Building Bazley's bound for ¹A₁, ³A₁ and ³B₂ in He₂H₂⁴⁺ (triangle with a long tail, R = 1.5 bohr)

Two electrons move in the continuum around fixed nuclei: H(1), H(2) and He(1) form an equilateral triangle of side R, and He(2) is a distance 2R beyond He(1), on the line from the triangle's centre, where R = 1.5. In atomic units Ĥ = h₁ + h₂ + 1/r₁₂, with h = −∇²/2 − 1/r_H(1) − 1/r_H(2) − 2/r_He(1) − 2/r_He(2). Energies omit the nuclear repulsion, 1/1.5 + 2·2/1.5 + 4/3 + 2·2/4.364 ≈ 5.583. The point group is C2v, with H(1) at (0, 0.75, −1.87), H(2) at (0, −0.75, −1.87), He(1) at (0, 0, −0.57) and He(2) at (0, 0, 2.43). In each of the sectors ¹A₁ (totally symmetric), ³A₁ and ³B₂ (transforming like y), the levels are E₀ ≤ E₁ ≤ …, with each multiplet counted once. Which configurations carry the lower bound on E₀?

Bounds are rounded outwards (lower ones down, upper ones up). Gaps and percentages come from the printed numbers.

The states of h below −0.818 are counted by the eigenvalues above 1 of its Birman–Schwinger kernel. Expanding that in 2024 Sturmians, with a bound on the rest, shows that eigenvalue number 30 is at most 0.988, so there are only 29: 13×a₁ + 7×b₂ + 6×b₁ + 3×a₂. Gaussian orbitals |i⟩ approximate those, and 6×a₁ + 2×b₂ + 3×b₁ + a₂ more, marked °, allow for correlation. Bounds on their residuals prove h ≥ Σ eᵢ|i⟩⟨i| − 0.818(1 − P), where P projects on all 41. These are the main ones used below, with their radius about the centre of charge, their mean inverse distance from each kind of centre (which shows where they sit) and their e:

orbital | √⟨r²⟩ | ⟨1/r_H(1)⟩ | ⟨1/r_He(1)⟩ | ⟨1/r_He(2)⟩ | e
1a₁ | 1.14 | 0.74 | 1.95 | 0.32 | −4.052
2a₁ | 2.49 | 0.24 | 0.35 | 1.97 | −3.153
3a₁ | 2.06 | 0.98 | 0.89 | 0.30 | −2.646
1b₂ | 2.05 | 0.83 | 0.70 | 0.27 | −2.289
4a₁ | 2.1 | 0.41 | 0.72 | 0.54 | −1.928
2b₂ | 2.5 | 0.43 | 0.45 | 0.45 | −1.671
5a₁ | 2.7 | 0.44 | 0.47 | 0.38 | −1.483
3b₂ | 3.1 | 0.41 | 0.44 | 0.44 | −1.324
8a₁ | 3.8 | 0.35 | 0.38 | 0.39 | −1.286
4b₂ | 3.7 | 0.37 | 0.36 | 0.25 | −1.194
9a₁ | 4.1 | 0.26 | 0.38 | 0.35 | −1.069
15a₁° | 3.1 | 0.49 | 1.03 | 0.68 | −0.695
16a₁° | 2.9 | 0.54 | 1.17 | 0.41 | −0.499

Without repulsion a configuration has its bare energy, the sum of its e. A state with an electron outside P is only known to lie above −4.052 − 0.818 = −4.870, a ceiling on every bound from these orbitals. Bazley's projection restores part of the repulsion: by Cauchy–Schwarz, 1/r₁₂ is at least the operator that is (Q r₁₂ Q)⁻¹ on a set Q of configurations and 0 elsewhere, so that replacement lowers every level. A bound is set either by an eigenvalue of the matrix inside Q or by something left outside. Q starts from the lowest configuration. Each later step adds the lowest one outside if that holds the bound down, and otherwise the one that gains most at that step. The first few give a certificate: with their bare energies D on a diagonal and a rounded matrix M ≥ Q r₁₂ Q, completing squares in D + M⁻¹ − x leaves as many negative ones as there are eigenvalues below x. That is done with the exact M⁻¹ and shown rounded, without terms under 0.0005, and rounding M and x can leave it a little below the table's row for the same configurations. The conclusions use each table's last row, and not these short certificates.

¹A₁ has 19·20/2 (a₁⊗a₁) + 9·10/2 (b₂⊗b₂) + 9·10/2 (b₁⊗b₁) + 4·5/2 (a₂⊗a₂) = 290 configurations. From above, 256 correlated Gaussians give −7.0064, which leaves 1.0976 to recover from bare (1a₁)².

added to Q | its bare energy | bound set by | E₀ ≥ | recovered
(1a₁)² | −4.052 − 4.052 = −8.104 | 1a₁ 2a₁ | −7.205 | 81.9%
1a₁ 2a₁ | −4.052 − 3.153 = −7.205 | Q's matrix | −7.198 | 82.5%
1a₁ 4a₁ | −4.052 − 1.928 = −5.980 | Q's matrix | −7.173 | 84.8%
1a₁ 3a₁ | −4.052 − 2.646 = −6.698 | Q's matrix | −7.162 | 85.8%
1a₁ 16a₁° | −4.052 − 0.499 = −4.551 | Q's matrix | −7.155 | 86.5%
1a₁ 9a₁ | −4.052 − 1.069 = −5.121 | Q's matrix | −7.144 | 87.5%
(3a₁)² | −2.646 − 2.646 = −5.292 | Q's matrix | −7.138 | 88.0%
all 290 |  | Q's matrix | −7.083 | 93.0%

For the first three, with x = −7.174:

rows of M | rows of M⁻¹, to four decimals | diagonal of D + M⁻¹ − x
1.104  −0.086  −0.305 | 0.9454  0.0372  0.1327 | 0.0154
−0.086  3.197  −0.284 | 0.0372  0.3178  0.0451 | 0.2868
−0.305  −0.284  2.252 | 0.1327  0.0451  0.4677 | 1.6617

The quadratic form is about 1.662(v₃ + 0.080v₁ + 0.027v₂)² + 0.286(v₂ + 0.118v₁)² + 0.0008v₁². Outside Q nothing is below 1a₁ 3a₁ at −6.698, so E₀ ≥ −7.174, against the table's −7.173.

³A₁ has 19·18/2 (a₁⊗a₁) + 9·8/2 (b₂⊗b₂) + 9·8/2 (b₁⊗b₁) + 4·3/2 (a₂⊗a₂) = 249 configurations. From above, 256 correlated Gaussians give −6.8582, which leaves 0.3468 to recover from bare 1a₁ 2a₁.

added to Q | its bare energy | bound set by | E₀ ≥ | recovered
1a₁ 2a₁ | −4.052 − 3.153 = −7.205 | Q's matrix | −6.894 | 89.7%
2a₁ 3a₁ | −3.153 − 2.646 = −5.799 | Q's matrix | −6.889 | 91.1%
1a₁ 4a₁ | −4.052 − 1.928 = −5.980 | Q's matrix | −6.888 | 91.4%
1a₁ 5a₁ | −4.052 − 1.483 = −5.535 | Q's matrix | −6.886 | 92.0%
1a₁ 15a₁° | −4.052 − 0.695 = −4.747 | Q's matrix | −6.885 | 92.3%
1a₁ 8a₁ | −4.052 − 1.286 = −5.338 | Q's matrix | −6.885 | 92.3%
2a₁ 4a₁ | −3.153 − 1.928 = −5.081 | Q's matrix | −6.884 | 92.6%
all 249 |  | Q's matrix | −6.880 | 93.7%

For the first three, with x = −6.889:

rows of M | rows of M⁻¹, to four decimals | diagonal of D + M⁻¹ − x
3.22  −0.50  −0.26 | 0.3195  0.0391  0.0350 | 0.0035
−0.50  4.05  0.04 | 0.0391  0.2517  0.0000 | 1.3417
−0.26  0.04  2.33 | 0.0350  0.0000  0.4331 | 1.3421

The quadratic form is about 1.342(v₃ + 0.026v₁)² + 1.342(v₂ + 0.029v₁)² + 0.0014v₁². Outside Q nothing is below 1a₁ 3a₁ at −6.698, so E₀ ≥ −6.889, against the table's −6.888.

³B₂ has 19·9 (a₁⊗b₂) + 9·4 (b₁⊗a₂) = 207 configurations. From above, 256 correlated Gaussians give −5.7465, which leaves 0.5945 to recover from bare 1a₁ 1b₂.

added to Q | its bare energy | bound set by | E₀ ≥ | recovered
1a₁ 1b₂ | −4.052 − 2.289 = −6.341 | Q's matrix | −5.815 | 88.5%
1a₁ 4b₂ | −4.052 − 1.194 = −5.246 | Q's matrix | −5.809 | 89.5%
1b₂ 4a₁ | −2.289 − 1.928 = −4.217 | Q's matrix | −5.803 | 90.5%
1a₁ 3b₂ | −4.052 − 1.324 = −5.376 | Q's matrix | −5.800 | 91.0%
1b₂ 16a₁° | −2.289 − 0.499 = −2.788 | Q's matrix | −5.799 | 91.2%
1b₂ 9a₁ | −2.289 − 1.069 = −3.358 | Q's matrix | −5.797 | 91.5%
3a₁ 2b₂ | −2.646 − 1.671 = −4.317 | Q's matrix | −5.796 | 91.7%
all 207 |  | Q's matrix | −5.780 | 94.4%

For the first three, with x = −5.803:

rows of M | rows of M⁻¹, to four decimals | diagonal of D + M⁻¹ − x
1.900  −0.344  −0.281 | 0.5433  0.0530  0.0500 | 0.0053
−0.344  3.469  0.061 | 0.0530  0.2935  −0.0010 | 0.8505
−0.281  0.061  2.986 | 0.0500  −0.0010  0.3396 | 1.9256

The quadratic form is about 1.926(v₃ + 0.026v₁ − 0.001v₂)² + 0.851(v₂ + 0.062v₁)² + 0.0007v₁². Outside Q nothing is below 1a₁ 2b₂ at −5.723, so E₀ ≥ −5.803.

Taking out of the full Q every configuration with an orbital of one symmetry lowers the bounds by:

orbitals | ¹A₁ | ³A₁ | ³B₂
a₁ | 1.021 (to bare (1a₁)²) | 0.325 (to bare 1a₁ 2a₁) | 0.561 (to bare 1a₁ 1b₂)
b₂ | 0.009 | 0.001 | 0.561 (to bare 1a₁ 1b₂)
b₁ | 0.012 | 0.001 | 0.002
a₂ | under 0.001 | under 0.001 | 0.002

The full bounds took 30 s. In the vector that attains each (uncertified), the slack comes from the projected repulsion and from replacing h by e. Those two parts reach from the unrounded bound up to that vector's own true energy, and so need not add up to the gap to the Gaussians' upper bound. That gap is also given relative to the ionization energy (the ion's ground energy, from a separate trial function, less this level's upper bound: −4.042 + 7.006 = 2.964 for ¹A₁, −4.042 + 6.858 = 2.816 for ³A₁, −4.042 + 5.746 = 1.704 for ³B₂).

sector | leading weights | true − projected repulsion | ⟨h₁ + h₂⟩ − bare | gap
¹A₁ | (1a₁)² 0.935, 1a₁ 2a₁ 0.026, 1a₁ 3a₁ 0.019 | 0.9926 − 0.9221 = 0.0705 | 0.0202 | 0.0766 (2.6%)
³A₁ | 1a₁ 2a₁ 0.996, 1a₁ 3a₁ 0.0013, 2a₁ 3a₁ 0.0011 | 0.3211 − 0.3206 = 0.0005 | 0.0216 | 0.0218 (0.77%)
³B₂ | 1a₁ 1b₂ 0.987, 1a₁ 4b₂ 0.0048, 1a₁ 3b₂ 0.0036 | 0.5694 − 0.5454 = 0.0240 | 0.0147 | 0.0335 (2.0%)